Glauber dynamics of the Ising model with mixed couplings on the breathing pyrochlore lattice

Every site of the breathing pyrochlore lattice (each site has 3 up-tetrahedron bonds and 3 down-tetrahedron bonds) has a spin + or −. A configuration's weight has a factor 3/2 per up-tetrahedron bond with equal spins and 4/5 per down-tetrahedron bond with equal spins. At rate 1 each site is redrawn given the rest. Bound the generator's least nonzero decay rate Δ, for all large periodic systems whose sides are multiples of 6 cells.

All bounds and ranges are rounded outwards (lower limits down, upper ones up). The percentage width comes from the printed bounds.

Dobrushin's bound. A one-site difference between two coupled copies heals at rate 1. It spreads to a neighbour no faster than its influence, the total variation by which it changes that neighbour's law. So Δ ≥ 1 − Σ influence. Throughout, outside neighbours are treated as independent, even if shared or adjacent, which only adds cases. A site's law, as one neighbour (the partner) changes, with one row for each value of its odds:
other neighbours | odds +:− without the partner | P(+) if the partner is +, − | influence (decimals rounded up)
up-tetrahedron bond (largest only):
up-tetrahedron ++, down-tetrahedron +++ | 144:125 | 216/341, 96/221 | 0.1991
up-tetrahedron ++, down-tetrahedron ++− | 9:5 | 27/37, 6/11 | 75/407
up-tetrahedron +−, down-tetrahedron +++ | 64:125 | 96/221, 128/503 | 0.1800
up-tetrahedron +−, down-tetrahedron ++− | 4:5 | 6/11, 8/23 | 50/253
up-tetrahedron +−, down-tetrahedron +−− | 5:4 | 15/23, 5/11 | 50/253
up-tetrahedron +−, down-tetrahedron −−− | 125:64 | 375/503, 125/221 | 0.1800
up-tetrahedron −−, down-tetrahedron +−− | 5:9 | 5/11, 10/37 | 75/407
up-tetrahedron −−, down-tetrahedron −−− | 125:144 | 125/221, 125/341 | 0.1991
down-tetrahedron bond (largest only):
up-tetrahedron +++, down-tetrahedron ++ | 54:25 | 216/341, 27/37 | 0.0963
up-tetrahedron ++−, down-tetrahedron ++ | 24:25 | 96/221, 6/11 | 270/2431
up-tetrahedron ++−, down-tetrahedron +− | 3:2 | 6/11, 15/23 | 27/253
up-tetrahedron ++−, down-tetrahedron −− | 75:32 | 15/23, 375/503 | 0.0934
up-tetrahedron +−−, down-tetrahedron ++ | 32:75 | 128/503, 8/23 | 0.0934
up-tetrahedron +−−, down-tetrahedron +− | 2:3 | 8/23, 5/11 | 27/253
up-tetrahedron +−−, down-tetrahedron −− | 25:24 | 5/11, 125/221 | 270/2431
up-tetrahedron −−−, down-tetrahedron −− | 25:54 | 10/37, 125/341 | 0.0963
With the largest influences rounded up, 1 − (3·0.1991 + 3·0.1111) gives Δ ≥ 0.0694.

Pairs. Minus the generator is a sum H of projectors hₓ = 1 − (conditional average over site x), which commute unless adjacent, so H² ≥ H + Σ{h,h′} over bonds. Also {h,h′} ≥ −c(h + h′), with c the two sites' maximal correlation given the rest. The largest distinct values:
bond | their odds without each other | joint weights | c²
up-tetrahedron | 144:125, 144:125 | [[20736,12000], [12000,15625]] | 0.03962
down-tetrahedron | 24:25, 24:25 | [[576,750], [750,625]] | 202500²/(1326·1375·1326·1375) = 0.01234
So the largest c on each bond equals the largest influence, and this gains nothing on Dobrushin.

The coefficient of h may depend on the other sites, which h leaves alone. An exact check shows {h,h′} + ah + a′h′ ≥ 0 with these a, listed by the site's odds without its partner, for partner +, −:
up-tetrahedron bond: 144:125 → 0.195, 0.205; 1125:256 → 0.226, 0.105; 256:1125 → 0.105, 0.226; 9:5 → 0.205, 0.175; 45:16 → 0.215, 0.14; 64:125 → 0.156, 0.235; 125:64 → 0.235, 0.156; 16:45 → 0.14, 0.215; 125:144 → 0.205, 0.195; 4:5 → 0.187, 0.212; 5:4 → 0.212, 0.187; 5:9 → 0.175, 0.205
down-tetrahedron bond: 54:25 → 0.095, 0.1; 675:128 → 0.06, 0.064; 75:32 → 0.092, 0.098; 128:675 → 0.064, 0.06; 27:8 → 0.078, 0.083; 32:75 → 0.098, 0.092; 24:25 → 0.118, 0.107; 25:24 → 0.107, 0.118; 25:54 → 0.1, 0.095; 3:2 → 0.107, 0.107; 8:27 → 0.083, 0.078; 2:3 → 0.107, 0.107
Over its bonds, a site's a add up, for example, to 3·0.205 + 0.1 + 2·0.078 = 0.871 amid up-tetrahedron +++, down-tetrahedron ++−; 0.205 + 2·0.156 + 3·0.118 = 0.871 amid up-tetrahedron ++−, down-tetrahedron +++; 0.175 + 2·0.187 + 0.107 + 2·0.107 = 0.87 amid up-tetrahedron ++−, down-tetrahedron ++−; 0.14 + 2·0.212 + 0.092 + 2·0.107 = 0.87 amid up-tetrahedron ++−, down-tetrahedron +−−; 0.14 + 2·0.212 + 0.092 + 2·0.107 = 0.87 amid up-tetrahedron +−−, down-tetrahedron ++−; 2·0.187 + 0.175 + 0.107 + 2·0.107 = 0.87 amid up-tetrahedron +−−, down-tetrahedron +−−; 2·0.156 + 0.205 + 3·0.118 = 0.871 amid up-tetrahedron +−−, down-tetrahedron −−−. The largest possible sum is 0.871, so Δ ≥ 0.129.

Clusters. A semidefinite program shares the products in H² among the bonds and the connected sets of k sites, so that each set's Σb{h,h′} + Σah is ≥ 0 for every boundary. Then Δ ≥ 1 − Σa, summed over the sets that contain a site.
k | shapes | boundary cases | Δ ≥ (each a constant) | Δ ≥ (each a depends on the neighbours) | unknowns in the latter | seconds
2 | 2 | 156 | 0.0696 | 0.132 | 48 | 0.1
3 | 3 | 1692 | 0.261 | 0.308 | 185 | 3
Without the positive products of non-neighbours, k = 3 gives 0.308.

Upper bound. Δ ≤ ⟨H²⟩/⟨H⟩ for any test function. Take Σεₓuₓ, with u = 1, −1 on +, − and ε having phases in multiples of π/3 whose differences have mean cosine 1 on up-tetrahedron bonds and −1/3 on down-tetrahedron bonds (averaging over the pattern's symmetric images gives every such bond that mean). With dₓ = hₓuₓ, the ratio is 1 + 2Σ_bonds Re(ε*ε′)⟨dd′⟩/Σ_sites |ε|²⟨d²⟩. Each average lies between its extremes over all boundary conditions of a surrounding patch:
patch | ⟨d²⟩ | ⟨dd′⟩ up-tetrahedron | ⟨dd′⟩ down-tetrahedron | Δ ≤
10 sites (0.02 s) | 0.743 to 0.844 | −0.153 to −0.125 | 0.0645 to 0.0788 | 0.480
14 sites (0.04 s) | 0.761 to 0.838 | −0.15 to −0.13 | 0.0657 to 0.0786 | 0.457
20 sites (0.6 s) | 0.784 to 0.831 | −0.149 to −0.135 | 0.0678 to 0.0783 | 0.432
Per cell, the last is 1 + (−12·0.135 − 4·0.0678)/(4·0.831). So 0.308 ≤ Δ ≤ 0.432, a width of 29% of the upper bound.